Bounds on ground-state correlations in the spinless t–V model on a chain with four-rings and four sites per cell at n = 1/2

Spinless fermions move on an infinite one-dimensional lattice with sites A, B, C and D in each cell. Each cell's bonds, with the far end's cell offset in brackets, are of five types:
  α: A–C
  β: A–D
  γ: B–C
  δ: A–A(1)
  ζ: D–D(1)
Coordination numbers are 4 for A, 1 for B, 2 for C, and 3 for D.

  H = Σ_bonds [−t T_ij + V q_i q_j],

with T_ij = c†_i c_j + h.c. and q_i = n_i − ½. Here t = 1 and V = 2. There are n = 1/2 fermions per site, or 2 per cell, and e is the ground-state energy per site. What can be proved about ⟨q(A0) q(C0)⟩ and ⟨T(B0,C0)⟩ and about other local means, in any ground state averaged over the translations and point symmetries of H? Sites are named by position, so B1 is site B of cell 1.

Bounds and proved ranges are rounded outwards (lower ends down, upper ends up), and a tiny safety margin can shift even round values. Percentages and ratios come from the printed numbers.

Averaging also over the particle–hole symmetry changes none of the means bounded here. The state's expectation values (moments) have the given density, and obey four more kinds of constraint. Minimizing and maximizing a mean over all symmetric moments that do so is a semidefinite program, whose dual certifies the range.

Positivity: ⟨O†O⟩ ≥ 0 for every O on one bond, and for all linear combinations of the following. Operators are taken from windows: those of radius 0 to 4, counted in bonds, around the sites A0 D0 hold 2, 7, 14, 22 and 30 sites. The largest supplies c_i. That of radius 3 supplies n_i; c†_i c_j; c_i c_j; q_i c_j. Here a pair i, j is a bond. Adjoints are included. Positivity is also imposed for all O on the sites A0 B0 C0 D0 A1 D1. These involve 688 moments and give e ≥ −0.9938.

Energy: a ground state lies below every trial state. Uncorrelated sites, filled at random, have energy 0. A Hartree–Fock state in a doubled cell (densities that differ by up to 0.77 on equivalent sites) gives e ≤ −0.9570. Matrix-product states of bond dimension 16 and 40 give e ≤ −0.9621 and −0.9624. So the moments' energy is held below −0.9624.

Stationarity: ⟨[H, O]⟩ = 0 for every number-conserving O. A search among O of low degree gave 24 independent equations with no new moments, raising the bound to −0.9915. An example follows.
O = q_k c†_i c_j − h.c., with i = C0, j = A0, k = B0, gives after merging equivalent terms
  −2⟨q(A0) q(B0)⟩ + 0.5⟨T(A0,C0)⟩ + 2⟨q(B0) q(C0)⟩ − ⟨q(C0) T(A0,B0)⟩ + ⟨q(B0) T(C0,D0)⟩ + 2⟨q(B0) T(C0,A1)⟩ − 2⟨q(B0) q(D0) T(A0,C0)⟩ − 4⟨q(B0) q(A1) T(A0,C0)⟩ = 0.
From the best trial state's unrounded means these terms are about −0.17, 0.15, −0.47, 0.10, 0.02, 0.06, 0.10 and 0.21, which cancel to two decimals. Without stationarity, the moments found at the lowest and highest ⟨q(A0) q(C0)⟩ make it 0.04 and 0.08.

Stability: the state is a ground state of H − μN for some chemical potential μ, so ⟨O†[H − μN, O]⟩ ≥ 0. This is imposed for linear combinations of one-site operators from the window of radius 3. Particle–hole symmetry allows μ = 0, so they may add or remove particles. For Hermitian O it is the sum rule ⟨[O, [H, O]]⟩ ≥ 0:
  O = q(A0) gives ⟨T(A0,C0)⟩ + ⟨T(A0,D0)⟩ + 2⟨T(A0,A1)⟩ ≥ 0.

The table has the proved ranges as constraints are added, and then as some are weakened again.
constraints | ⟨q(A0) q(C0)⟩ | ⟨T(B0,C0)⟩ | seconds
single bonds and energy | −0.250 to 0.250 | −1.000 to 1.000 | <0.1
positivity and energy | −0.188 to −0.006 | 0.585 to 0.991 | 2
+ stationarity | −0.137 to −0.048 | 0.718 to 0.937 | 2
+ stability | −0.137 to −0.048 | 0.718 to 0.937 | 2
all four, with the mean-field ceiling −0.9570 | −0.143 to −0.043 | 0.690 to 0.938 | 2
no energy ceiling | −0.249 to −0.018 | −0.001 to 0.943 | 2
no energy ceiling and no stability | −0.250 to 0.250 | −0.940 to 0.943 | 2
For ⟨q(A0) q(C0)⟩, stationarity narrows the range by 51%. With no ceiling it is 2.6 times as wide, and there stability cuts 54% of the range. For ⟨T(B0,C0)⟩, stationarity narrows the range by 46%. With no ceiling it is 4.3 times as wide, and there stability cuts 50% of the range.

With all constraints, the proved ranges are these, beside uncertified values.
mean | bonds apart | proved range | best trial state | mean field
⟨T(B0,C0)⟩ | 1 | 0.718 to 0.937 | 0.869 | 0.865
⟨T(A0,A1)⟩ | 1 | 0.133 to 0.527 | 0.319 | 0.297
⟨T(A0,C0)⟩ | 1 | 0.193 to 0.386 | 0.299 | 0.292
⟨T(D0,D1)⟩ | 1 | 0.194 to 0.597 | 0.387 | 0.370
⟨T(A0,D0)⟩ | 1 | 0.049 to 0.547 | 0.288 | 0.289
⟨q(A0) q(C0)⟩ | 1 | −0.137 to −0.048 | −0.104 | −0.099
⟨q(A0) q(D0)⟩ | 1 | −0.215 to −0.065 | −0.163 | −0.170
⟨q(D0) q(D1)⟩ | 1 | −0.228 to −0.107 | −0.180 | −0.184
⟨q(B0) q(C0)⟩ | 1 | −0.238 to −0.193 | −0.233 | −0.234
⟨q(A0) q(A1)⟩ | 1 | −0.211 to −0.094 | −0.165 | −0.171
⟨q(A0) q(D1)⟩ | 2 | 0.032 to 0.198 | 0.138 | 0.147
⟨q(D0) q(D2)⟩ | 2 | −0.021 to 0.213 | 0.141 | 0.149
⟨q(A0) q(B0)⟩ | 2 | 0.032 to 0.118 | 0.087 | 0.083
⟨q(C0) q(D0)⟩ | 2 | 0.010 to 0.110 | 0.075 | 0.078
⟨q(A0) q(C1)⟩ | 2 | 0.013 to 0.111 | 0.074 | 0.078
⟨q(A0) q(A2)⟩ | 2 | −0.031 to 0.200 | 0.136 | 0.148

The ranges prove, for instance, ⟨T(B0,C0)⟩ > ⟨T(A0,A1)⟩, ⟨T(B0,C0)⟩ > ⟨T(A0,C0)⟩, ⟨T(B0,C0)⟩ > ⟨T(D0,D1)⟩ and ⟨T(B0,C0)⟩ > ⟨T(A0,D0)⟩. They exclude none of the mean-field values. The energy itself is known to 3.0% of the 0.9624 gained over the uncorrelated sites: −0.9915 ≤ e ≤ −0.9624.